Effective mass along ∇x from the ground state's density, in a hexagonal lattice with plane group p6mm

In the infinite continuum, H = −∇² + (∇²√ρ)/√ρ has ground state √ρ, where

ρ = 1 + 0.1 C₁ − 0.1 C₂ + 0.1 C₃
C₁ = cos x + cos y + cos(x − y)
C₂ = cos(2x − y) + cos(x − 2y) + cos(x + y)
C₃ = cos 2x + cos 2y + cos(2x − 2y)

The coordinates are the phases of the reciprocal basis vectors, in which ∇² = ∂x² + ∂x∂y + ∂y². For small k along ∇x the lowest band is φ|k|². Bound φ = m/m*, which is also a mean-field condensate's superfluid fraction at this density.

Bounds are rounded outwards (lower ones down, upper ones up). Percentages come from the printed numbers.

For periodic u, the state √ρ exp(iκ(x + u)) has energy κ²J, where J = ⟨ρ|∇(x + u)|²⟩ is a mean over the cell. The best u is exact to order κ², so φ = min J. Subdividing the cell proves 0.39 ≤ ρ ≤ 1.31, so φ ≥ 0.39. By Cauchy–Schwarz, any conserved current also gives a lower bound. A uniform one gives φ ≥ 1/⟨1/ρ⟩ ≥ 0.93. At fixed x, ρ averages to 1 + 0.1 cos x + 0.1 cos 2x, so the best u(x) gives the harmonic mean of that, φ ≤ 0.991.

Any u has a residual r = ∇·ρ∇(x + u), and correcting it would lower J by exactly ⟨r (−∇·ρ∇)⁻¹ r⟩. Replacing ρ there by its extremes puts the minimum between J − R/0.39 and J − R/1.31, where R = ⟨r (−∇²)⁻¹ r⟩. These 14 waves are needed, with −∇²f = tf:

wave | t | mean square
f₁ = sin x | 1 | 1/2
f₂ = sin y + sin(x − y) | 1 | 1
f₃ = sin(2x − y) + sin(x + y) | 3 | 1
f₄ = sin 2x | 4 | 1/2
f₅ = sin 2y + sin(2x − 2y) | 4 | 1
f₆ = sin(3x − y) + sin(2x + y) | 7 | 1
f₇ = sin(3x − 2y) + sin(x + 2y) | 7 | 1
f₈ = sin(2x − 3y) − sin(x − 3y) | 7 | 1
f₉ = sin 3x | 9 | 1/2
f₁₀ = sin 3y + sin(3x − 3y) | 9 | 1
f₁₁ = sin(4x − 2y) + sin(2x + 2y) | 12 | 1
f₁₂ = sin(4x − y) + sin(3x + y) | 13 | 1
f₁₃ = sin(4x − 3y) + sin(x + 3y) | 13 | 1
f₁₄ = sin 4x | 16 | 1/2

∇x·∇C₁ = −f₁ − 0.5 f₂, ∇x·∇C₂ = −1.5 f₃ and ∇x·∇C₃ = −2 f₄ − f₅. So u = 0 has r = −0.1 f₁ − 0.05 f₂ + 0.15 f₃ − 0.2 f₄ − 0.1 f₅ and R = 0.1²×(1/2)/1 + 0.05²×1/1 + 0.15²×1/3 + 0.2²×(1/2)/4 + 0.1²×1/4 ≈ 0.02250, giving 0.942 ≤ φ ≤ 0.983. Next vary u in f₁, f₂, f₃ and f₄.

−∇·(C₁∇f₁) = (1/4) f₂ + (3/4) f₃ + f₄
−∇·(C₂∇f₁) = (1/4) f₂ + (1/2) f₅ + (5/4) f₆
−∇·(C₃∇f₁) = (1/2) f₁ + f₇ + (3/2) f₉
−∇·(C₁∇f₂) = (1/2) f₁ − (1/4) f₂ + (3/4) f₃ + f₅
−∇·(C₂∇f₂) = (1/2) f₁ − (1/4) f₂ + f₄ − (1/2) f₅ + (5/4) f₇ + (5/4) f₈
−∇·(C₃∇f₂) = (1/2) f₂ + f₆ − f₈ + (3/2) f₁₀
−∇·(C₁∇f₃) = (3/2) f₁ + (3/4) f₂ + 3 f₄ + (3/2) f₅ + (9/4) f₆ + (9/4) f₇
−∇·(C₂∇f₃) = (3/4) f₃ + (9/2) f₉ + (9/4) f₁₀ + 3 f₁₁
−∇·(C₃∇f₃) = (3/2) f₆ + (3/2) f₈ + 3 f₁₂ + 3 f₁₃
−∇·(C₁∇f₄) = f₁ + (3/2) f₃ + (5/2) f₆ + 3 f₉
−∇·(C₂∇f₄) = (1/2) f₂ + 2 f₇ + (7/2) f₁₂
−∇·(C₃∇f₄) = f₅ + 3 f₁₁ + 4 f₁₄

With coefficients c₁, c₂, c₃ and c₄, J = 1 + 0.1 c₁ + 0.1 c₂ − 0.3 c₃ + 0.2 c₄ + 0.525 c₁² + 0.15 c₁c₃ + 0.1 c₁c₄ + 1.05 c₂² + 0.15 c₂c₃ − 0.1 c₂c₄ + 2.925 c₃² + 0.3 c₃c₄ + 2 c₄². Near its minimum, u = −0.098 f₁ − 0.054 f₂ + 0.058 f₃ − 0.053 f₄ has J ≈ 0.97835 and
r = −0.0005 f₁ − 0.0003 f₂ − 0.0003 f₃ − 0.001 f₄ − 0.1002 f₅ − 0.01535 f₆ − 0.0206 f₇ − 0.02085 f₈ + 0.0567 f₉ + 0.02115 f₁₀ + 0.0333 f₁₁ − 0.03595 f₁₂ − 0.0174 f₁₃ + 0.0212 f₁₄.
Then R ≈ 0.00312 (its largest parts being 80% from f₅, 5.7% from f₉ and 3.2% from f₁₂), so 0.9703 ≤ φ ≤ 0.9760. The best u has the symmetry of ∇x·∇ρ, and all such waves up to a cutoff give:

symmetrized waves in u | J ≤ | φ ≥ | φ ≤ | width/(1 − φ) | time
5 with t ≤ 4 | 0.9758 | 0.9739 | 0.9753 | 5.6% | 1 ms
11 with t ≤ 12 | 0.97512 | 0.97451 | 0.97495 | 1.7% | 0.8 ms
25 with t ≤ 27 | 0.974856 | 0.974834 | 0.974850 | 0.064% | 5 ms
57 with t ≤ 61 | 0.97484600 | 0.97484580 | 0.97484594 | 0.00056% | 1 ms

So 1.02580311 ≤ m*/m ≤ 1.02580327. Second order in ρ − 1 gives 1 − 0.02250, which is provably too high, by about 11% of 1 − φ.

Changing the modulation gives:

ρ | second order | certified φ
1 + 0.05 C₁ − 0.05 C₂ + 0.05 C₃ | 0.9944 | [0.9941, 0.9942]
1 − 0.05 C₁ + 0.05 C₂ − 0.05 C₃ | 0.9944 | [0.9945, 0.9946]
1 − 0.1 C₂ + 0.1 C₃ | 0.9850 | [0.9846, 0.9847]
1 + 0.1 C₁ + 0.1 C₃ | 0.9850 | [0.9860, 0.9861]
1 + 0.1 C₁ − 0.1 C₂ | 0.9850 | [0.9832, 0.9833]